Ground-state phase diagram of the Ising model on the sodalite net

The infinite sodalite net has sites (2,1,0), (1,2,0), (2,0,1), (0,2,1), (1,0,2), (0,1,2), repeated with periods (2,2,2), (2,−2,2) and (−2,2,2), with metric R² = x² + y² + z². Each site has a spin σ = ±1, and H = Σ J σᵢσⱼ + Σ Y σᵢσⱼσₖσₗ, counting each pair once, with couplings labelled by symmetry class. Y acts on every image of the tetrahedron (2,0,−1), (2,1,0), (1,2,0), (2,0,1) (4 per site).

class | R² | example | pairs per site
1 | 2 | (2,1,0) to (1,2,0) | 2
2 | 4 | (2,−1,0) to (2,1,0) | 1
3 | 6 | (1,2,0) to (2,0,1) | 4

Bound the ground-state energy per site, E₀, for all real J₁, J₂, J₃ and Y.

With spatial averages C = ⟨σᵢσⱼ⟩ and U = ⟨σᵢσⱼσₖσₗ⟩, the energy per site is E = 2J₁C₁ + J₂C₂ + 4J₃C₃ + 4YU. An inequality that holds in every state of a small cluster can be averaged over all the cluster's symmetry images. That makes it a linear constraint on these moments in any configuration, periodic or not. Below, a, b, c, … are the values on a cluster's sites, in order, and brackets give the classes of their pairs.

On the equilateral triangle a (1,2,0), b (2,0,1), c (0,1,2) [all pairs in class 3], ⟨(a+b+c)²⟩ = 3 + 6C₃ ≥ 1, as the sum is odd, so L₁ = 1 + 3C₃ ≥ 0.
On the tetrahedron a (2,0,−1), b (2,1,0), c (1,2,0), d (2,0,1), add these lines, whose means follow the arrows:
  −bc → −C₁
  −ad → −C₂
  abcd → U
Over 2⁴ states the least sum is −1, so L₂ = 1 − C₁ − C₂ + U ≥ 0.
On the sites of L₂, add:
  bc → C₁
  −ad → −C₂
  −abcd → −U
Over 2⁴ states the least sum is −1, so L₃ = 1 + C₁ − C₂ − U ≥ 0.
On the tetrahedron a (2,0,−1), b (2,1,0), c (1,2,0), d (2,0,1) [ab, bc, bd in class 1; ad in 2; ac, cd in 3; abcd in U], ⟨(1−a)(1+b)(1+c)(1−d) + (1+a)(1−b)(1−c)(1+d)⟩ = 2 − 2C₁ + 2C₂ − 4C₃ + 2U, so L₄ = 1 − C₁ + C₂ − 2C₃ + U ≥ 0.
On the sites of L₄, ⟨(1−a)(1−b)(1+c)(1−d) + (1+a)(1+b)(1−c)(1+d)⟩ = 2 + 2C₁ + 2C₂ − 4C₃ − 2U, so L₅ = 1 + C₁ + C₂ − 2C₃ − U ≥ 0.
On the sites of L₄, ⟨(1−a)(1+b)(1−c)(1−d) + (1+a)(1−b)(1+c)(1+d)⟩ = 2 − 6C₁ + 2C₂ + 4C₃ − 2U, so L₆ = 1 − 3C₁ + C₂ + 2C₃ − U ≥ 0.
On the sites of L₄, ⟨(1−a)(1−b)(1−c)(1−d) + (1+a)(1+b)(1+c)(1+d)⟩ = 2 + 6C₁ + 2C₂ + 4C₃ + 2U, so L₇ = 1 + 3C₁ + C₂ + 2C₃ + U ≥ 0.
On a (2,0,−1), b (2,1,0), c (1,2,0), d (3,2,0), e (2,0,1), add:
  −(ab + bc + bd + be) → −4C₁
  2(ae + cd) → 4C₂
  2(ac + ad + ce + de) → 8C₃
  −3(abcd + abce + abde + bcde) → −12U
Over 2⁵ states the least sum is −4, so L₈ = 1 − C₁ + C₂ + 2C₃ − 3U ≥ 0.
On the sites of L₈, add:
  ab + bc + bd + be → 4C₁
  2(ae + cd) → 4C₂
  2(ac + ad + ce + de) → 8C₃
  3(abcd + abce + abde + bcde) → 12U
Over 2⁵ states the least sum is −4, so L₉ = 1 + C₁ + C₂ + 2C₃ + 3U ≥ 0.

These enclose a polytope with 10 vertices. As E is linear, its least value at a vertex bounds E₀ from below.

vertex | k with Lₖ = 0 | C₁ | C₂ | C₃ | U | E
I | 2, 3, 4, 5, 6, 8 | 1 | 1 | 1 | 1 | 2J₁ + J₂ + 4J₃ + 4Y
II | 4, 5, 6, 7, 8, 9 | 0 | −1 | 0 | 0 | −J₂
III | 1, 2, 3, 7, 9 | −1/3 | 1 | −1/3 | −1/3 | (3J₂ − 2J₁ − 4J₃ − 4Y)/3
IV | 1, 3, 7, 8 | −1/3 | 1/3 | −1/3 | 1/3 | (J₂ + 4Y − 2J₁ − 4J₃)/3
V | 1, 2, 3, 6, 8 | 1/3 | 1 | −1/3 | 1/3 | (2J₁ + 3J₂ − 4J₃ + 4Y)/3
VI | 1, 2, 6, 9 | 1/3 | 1/3 | −1/3 | −1/3 | (2J₁ + J₂ − 4J₃ − 4Y)/3
VII | 1, 6, 7, 8, 9 | 0 | −1/3 | −1/3 | 0 | (−J₂ − 4J₃)/3
VIII | 2, 3, 4, 5, 7, 9 | −1 | 1 | 1 | −1 | J₂ + 4J₃ − 2J₁ − 4Y
IX | 2, 4, 6, 9 | 1/2 | 0 | 0 | −1/2 | J₁ − 2Y
X | 3, 5, 7, 8 | −1/2 | 0 | 0 | 1/2 | 2Y − J₁

Periodic structures realize these:
I: σ = +1 everywhere.
II: σ = −1 only at (2,0,1), (1,0,2), (0,1,2), with periods (2,2,2), (2,−2,2), (−2,2,2) (6-site cell).
III: σ = +1 only where z ≡ 1 mod 2 (6-site cell).
IV: σ = −1 only at (2,1,0), (2,0,1), (0,1,2), with periods (2,2,2), (2,−2,2), (−2,2,2) (6-site cell).
V: σ = −1 only where z ≡ 0 mod 4 (12-site cell).
VI: σ = −1 only at (1,2,0), (0,2,1), (3,0,2), (0,1,2), (0,3,2), (0,2,3), with periods (4,0,0), (0,4,0), (0,0,4) (12-site cell).
VII: σ = −1 only where x + 2y + z ≡ 0, 1, 3 mod 8 (12-site cell).
VIII: σ = −1 only at (1,2,0), (3,2,0), (2,0,1), (0,1,2), (0,3,2), (2,0,3), with periods (4,0,0), (0,4,0), (0,0,4) (12-site cell).
IX: σ = −1 only where x − y + z ≡ 1, 3 mod 8 (24-site cell).
X: σ = −1 only at (2,0,−1), (0,2,−1), (1,−2,0), (2,1,0), (−1,2,0), (2,3,0), (0,−2,1), (−2,0,1), (1,0,2), (3,0,2), (0,1,2), (0,3,2), with periods (4,4,0), (4,0,4), (0,4,4) (24-site cell).

As all 10 are realized, the bound is always exact. A realized vertex is a ground state wherever no adjacent vertex (in brackets) is lower, for example:
VIII: J₁ + 2Y ≥ 0 (I), J₁ + 2Y ≥ J₂ + 2J₃ (II), J₁ + 2Y ≥ 4J₃ (III), 3J₁ + 2Y ≥ J₂ + 4J₃ (IX), J₁ + 6Y ≥ J₂ + 4J₃ (X).
IX: J₁ + J₂ + 4J₃ + 6Y ≥ 0 (I), 2Y ≥ J₁ + J₂ (II), J₂ + 2Y ≥ J₁ + 4J₃ (VI), J₂ + 4J₃ ≥ 3J₁ + 2Y (VIII).
X: 3J₁ + J₂ + 4J₃ + 2Y ≥ 0 (I), J₁ ≥ J₂ + 2Y (II), J₁ + J₂ ≥ 4J₃ + 2Y (IV), J₂ + 4J₃ ≥ J₁ + 6Y (VIII).

The last table starts from the box in which each moment has its own range, and admits the Lₖ by cluster size. It counts the region's vertices and those that a structure realizes. The searches whose results were kept took 2 s.

inequalities | vertices | realized | relative volume
none | 16 | 2 | 25.2
up to 3 sites | 16 | 2 | 16.8
up to 4 sites | 7 | 5 | 1.30
up to 5 sites | 10 | 10 | 1.00